The best order of 7 unequal ions in a linear harmonic trap

7 classical particles move on the x axis: 6 of kind A (charge q = 4, trap energy 2x²) and 1 of kind B (charge q = 9, trap energy 4.5x²). A pair at distance r adds qq′/r. Find the order in the ground state, and enclose its energy E₀.

Bounds, including the cost of other orders, are rounded outwards (lower ones down, upper ones up), and the closest rival's energy down and its slack up. Percentages come from the printed bounds.

Clusters first. Write each trap energy as kx²/2. The k total 33, so Lagrange's identity bounds the trap energy below by Σ_pairs kk′r²/66, and each pair can be minimized alone.
pair | number | energy | best r | minimum
AA | 15 | (8/33)r² + 16/r | 3.208 | 7.4824
AB | 6 | (6/11)r² + 36/r | 3.208 | 16.8354
So E₀ ≥ 213.24. The sum of a triple's three such pair energies has the minimum (certified as below) AAA 25.045 (×20), ABA 44.650 (×15). Each pair lies in 5 triples, and dividing the total by 5 gives E₀ ≥ 234.13. The 35 clusters of 4, divided by 10, give 251.90. The 21 clusters of 5, divided by 10, give 265.36.

In a fixed order each pair energy is convex in x′ − x, so it lies above its tangent at trial positions, a constant force qq′/r². The particles then decouple. With G the net force on one from the others, minimizing kx²/2 − Gx gives E ≥ E_trial − Σ (kx − G)²/(2k) for that whole order. Take AAABAAA at −3.89, −2.58, −1.44, 0, 1.44, 2.58, 3.89. For each later particle, a row gives the distance, the pair energy and the force on that particle.
A₁ | 1.31, 12.21374, 9.3235 | 2.45, 6.530612, 2.6656 | 3.89, 9.254499, 2.379 | 5.33, 3.001876, 0.5632 | 6.47, 2.472952, 0.3822 | 7.78, 2.056555, 0.2643
A₂ | 1.14, 14.035088, 12.3115 | 2.58, 13.953488, 5.4083 | 4.02, 3.9801, 0.9901 | 5.16, 3.100775, 0.6009 | 6.47, 2.472952, 0.3822
A₃ | 1.44, 25, 17.3611 | 2.88, 5.555556, 1.929 | 4.02, 3.9801, 0.9901 | 5.33, 3.001876, 0.5632
B₄ | 1.44, 25, 17.3611 | 2.58, 13.953488, 5.4083 | 3.89, 9.254499, 2.379
A₅ | 1.14, 14.035088, 12.3115 | 2.45, 6.530612, 2.6656
A₆ | 1.31, 12.21374, 9.3235
particle | G | kx | slack
A₁ | −15.5778 | −15.56 | 4.0×10⁻⁵
A₂ | −10.3695 | −10.32 | 0.00031
A₃ | −5.8663 | −5.76 | 0.0014
B₄ | 0 | 0 | 0
A₅ | 5.8663 | 5.76 | 0.0014
A₆ | 10.3695 | 10.32 | 0.00031
A₇ | 15.5778 | 15.56 | 4.0×10⁻⁵
The rows' pair energies sum to 35.530234 + 37.542403 + 37.537532 + 48.207987 + 20.5657 + 12.21374, and the trap adds 95.448400. The minimum for AAABAAA is therefore in [287.0424, 287.0460].

trial for AAABAAA | lower | upper | gap/E₀
equal spacing 1.3 from −3.9, matched to the equilibrium | 268 | 289 | 7.3%
equilibrium rounded to 0.1 | 284.8 | 287.2 | 0.84%
equilibrium rounded to 0.01 | 287.0424 | 287.0460 | 0.0013%
equilibrium rounded to 0.001 | 287.04521 | 287.04538 | 5.9×10⁻⁵%
Measured from the final upper bound, the cluster bounds leave 26%, 18%, 12% and 7.6%.

The closest rival, AAAABAA, taken at −3.93, −2.63, −1.51, −0.45, 0.96, 2.51, 3.84, has the unbalanced forces 0.043, 0.085, −0.163, −0.075, 0.343, −0.293, 0.101, so it can't go below its energy less its slack, 287.651 − 0.024 = 287.627. Certifying all 4 orders (up to reflection) at their equilibria, in interval arithmetic, took under 0.01 s.
rank | order | spacings | E, at least
1 | AAABAAA | 1.31, 1.14, 1.44, 1.44, 1.14, 1.31 | 287.04536
2 | AAAABAA | 1.30, 1.12, 1.06, 1.41, 1.54, 1.34 | 287.649
3 | AAAAABA | 1.29, 1.11, 1.04, 1.03, 1.44, 1.78 | 289.59
4 | AAAAAAB | 1.29, 1.10, 1.03, 1.01, 1.05, 1.52 | 293.46
The first equilibrium's energy is at most 287.04537. So 287.04536 ≤ E₀ ≤ 287.04537, and the ground state is AAABAAA. Any inequivalent order costs at least 0.60 more, about 0.21% of E₀.